A massless particle in the isochrone potential: local-energy bounds for a nonlocal operator

In the continuum in three dimensions (ħ = c = 1), H = |p| + V(r), where |p| = √(−∇²) and V = −20/(1 + √(1 + r²)). Bound the lowest level E for ℓ = 0, ℓ = 1 and ℓ = 3. Gaps are relative to the binding energy.

Bounds are rounded outwards (lower ones down, upper ones up). Gaps come from the printed numbers.

Dividing out r^ℓ turns each sector into the radial problem in D = 3 + 2ℓ dimensions. The kernel of |p| is negative off the diagonal, so Barta's inequality survives: E ≥ inf L, with L = V + (|p|ψ)/ψ, for any positive ψ. Take ψ = z^h Q(z), with z = a²/(a² + r²), h = (D + 1)/2 and a polynomial Q. Since z^h is the Poisson kernel, |p| acts on it by a derivative in a, and further derivatives give |p|z^(h+j) = z^h Tⱼ(z)/a, with T₀ = 2hz − 1 and Tⱼ₊₁ = Tⱼ + [Tⱼ/2 − (1 − z)(hTⱼ + zTⱼ′)]/(h + j). For each number of terms, a is chosen anew and linear programs choose Q, which is rounded to integers, and interval arithmetic proves each infimum. The tables show L at a few radii, the Ritz upper bound from the same functions, and the gap between the two bounds.

For ℓ = 0, D = 3, and the recursion starts with T₀ = −1 + 4z, T₁ = −1/4 − 2z + 6z², T₂ = −1/8 − z/2 − 3z² + 8z³ and T₃ = −5/64 − z/4 − 3z²/4 − 4z³ + 10z⁴.
- a = 1 and Q = 1 give L = V + (−1 + 4z) ≥ −7.34, tightest at r ≈ 0.79. This ψ has ⟨|p|⟩ = 3/2 and ⟨V⟩ ≈ −8.6498.
- a = 1.2 and Q = 1 + 2z give L = V + (−5 + 40z²)/(4Q) ≥ −7.285, tightest at r ≈ 0.82.
- a = 1.5 and Q = 2 + 24z + 79z² give L = V + (−143 − 636z − 744z² + 5056z³)/(12Q) ≥ −7.1961, tightest at r ≈ 0 and 1.0.
- a = 1.5 and Q = 80 + 211z + 3416z² − 1159z³ + 117z⁴ + 200z⁵ give L ≥ −7.18952, tightest at r ≈ 1.1.
- With four terms the search removed under 15% of the error, so no bound is listed.
terms | L(0.15) | L(0.4) | L(0.8) | L(1.5) | L(4) | lower | upper | gap | lower bound's time
1 | −7.03 | −7.18 | −7.33 | −6.91 | −4.67 | −7.34 | −7.149 | 2.7% | 7 ms
2 | −7.100 | −7.183 | −7.284 | −6.983 | −4.918 | −7.285 | −7.1836 | 1.4% | 0.2 s
3 | −7.1948 | −7.1906 | −7.1935 | −7.1728 | −6.924 | −7.1961 | −7.18943 | 0.093% | 0.2 s
6 | −7.189458 | −7.189482 | −7.189507 | −7.189330 | −7.089 | −7.18952 | −7.1894509 | 0.00096% | 0.4 s
With up to eight terms Ritz reaches −7.1894509, which leaves a gap of 0.00096% of the binding energy, itself about 7.19.

For ℓ = 1, D = 5, and the recursion starts with T₀ = −1 + 6z, T₁ = −1/6 − 2z + 8z², T₂ = −1/16 − 3z/8 − 3z² + 10z³ and T₃ = −1/32 − 3z/20 − 3z²/5 − 4z³ + 12z⁴.
- a = 1.2 and Q = 1 give L = V + (−5 + 30z)/6 ≥ −6.167, tightest at r ≈ 1.0. This ψ has ⟨|p|⟩ = 25/12 and ⟨V⟩ ≈ −8.1280.
- a = 1.5 and Q = 1 + 36z give L = V + (−14 − 132z + 576z²)/(3Q) ≥ −6.127, tightest at r = 0.
- a = 1.5 and Q = 1 + 31z + 4z² give L = V + (−77 − 690z + 2832z² + 480z³)/(18Q) ≥ −6.093, tightest at r ≈ 0.93.
- a = 1.2 and Q = 1 + 50z − 62z² + 24z³ give L = V + (−745 − 8922z + 68592z² − 85920z³ + 34560z⁴)/(144Q) ≥ −6.0785, tightest at r ≈ 0.60 and 1.3.
- a = 1.5 and Q = 70 + 701z + 8670z² − 11908z³ + 7593z⁴ − 1823z⁵ give L ≥ −6.06828, tightest at r ≈ 0.83 and 1.6.
terms | L(0.2) | L(0.6) | L(1.2) | L(2.5) | L(6) | lower | upper | gap | lower bound's time
1 | −5.870 | −6.066 | −6.140 | −5.313 | −3.465 | −6.167 | −6.0446 | 2.0% | 7 ms
2 | −6.123 | −6.108 | −6.068 | −5.688 | −4.938 | −6.127 | −6.0677 | 0.98% | 0.2 s
3 | −6.073 | −6.083 | −6.082 | −5.723 | −4.932 | −6.093 | −6.0677 | 0.42% | 0.2 s
4 | −5.9988 | −6.0785 | −6.0768 | −5.859 | −5.254 | −6.0785 | −6.0678 | 0.18% | 0.2 s
6 | −6.06766 | −6.06779 | −6.06790 | −6.0566 | −6.06307 | −6.06828 | −6.067837 | 0.0073% | 0.3 s
With up to eight terms Ritz reaches −6.067837, which leaves a gap of 0.0073% of the binding energy, itself about 6.07.

For ℓ = 3, D = 9, and the recursion starts with T₀ = −1 + 10z, T₁ = −1/10 − 2z + 12z², T₂ = −1/40 − z/4 − 3z² + 14z³ and T₃ = −1/112 − z/14 − 3z²/7 − 4z³ + 16z⁴.
- a = 1.5 and Q = 1 give L = V + (−2 + 20z)/3 ≥ −4.478, tightest at r ≈ 1.7. This ψ has ⟨|p|⟩ = 3 and ⟨V⟩ ≈ −7.39328.
- a = 1.5 and Q = 5 − 2z give L = V + (−16 + 180z − 80z²)/(5Q) ≥ −4.436, tightest at r ≈ 1.5.
- a = 1.5 and Q = 4 + 20z − 37z² + 19z³ give L = V + (−2937 + 4420z + 192000z² − 332640z³ + 170240z⁴)/(840Q) ≥ −4.4109, tightest at r ≈ 0.99 and 1.8.
- a = 2 and Q = 31 + 1319z + 3191z² + 4825z³ − 10349z⁴ + 7305z⁵ give L ≥ −4.401, tightest at r ≈ 2.1.
- With three terms the search removed under 15% of the error, so no bound is listed.
terms | L(0.3) | L(0.8) | L(1.5) | L(3) | L(8) | lower | upper | gap | lower bound's time
1 | −4.041 | −4.246 | −4.469 | −4.138 | −2.647 | −4.478 | −4.3932 | 1.9% | 6 ms
2 | −4.382 | −4.375 | −4.436 | −4.075 | −2.612 | −4.436 | −4.3952 | 0.93% | 0.1 s
4 | −4.020 | −4.3947 | −4.4068 | −4.227 | −2.869 | −4.4109 | −4.3990 | 0.27% | 0.2 s
6 | −4.3946 | −4.3945 | −4.4002 | −4.3744 | −3.979 | −4.401 | −4.39925 | 0.040% | 0.3 s
With up to eight terms Ritz reaches −4.39925, which leaves a gap of 0.040% of the binding energy, itself about 4.40.

The step from ℓ = 0 to ℓ = 1 is between 1.12117 and 1.12169.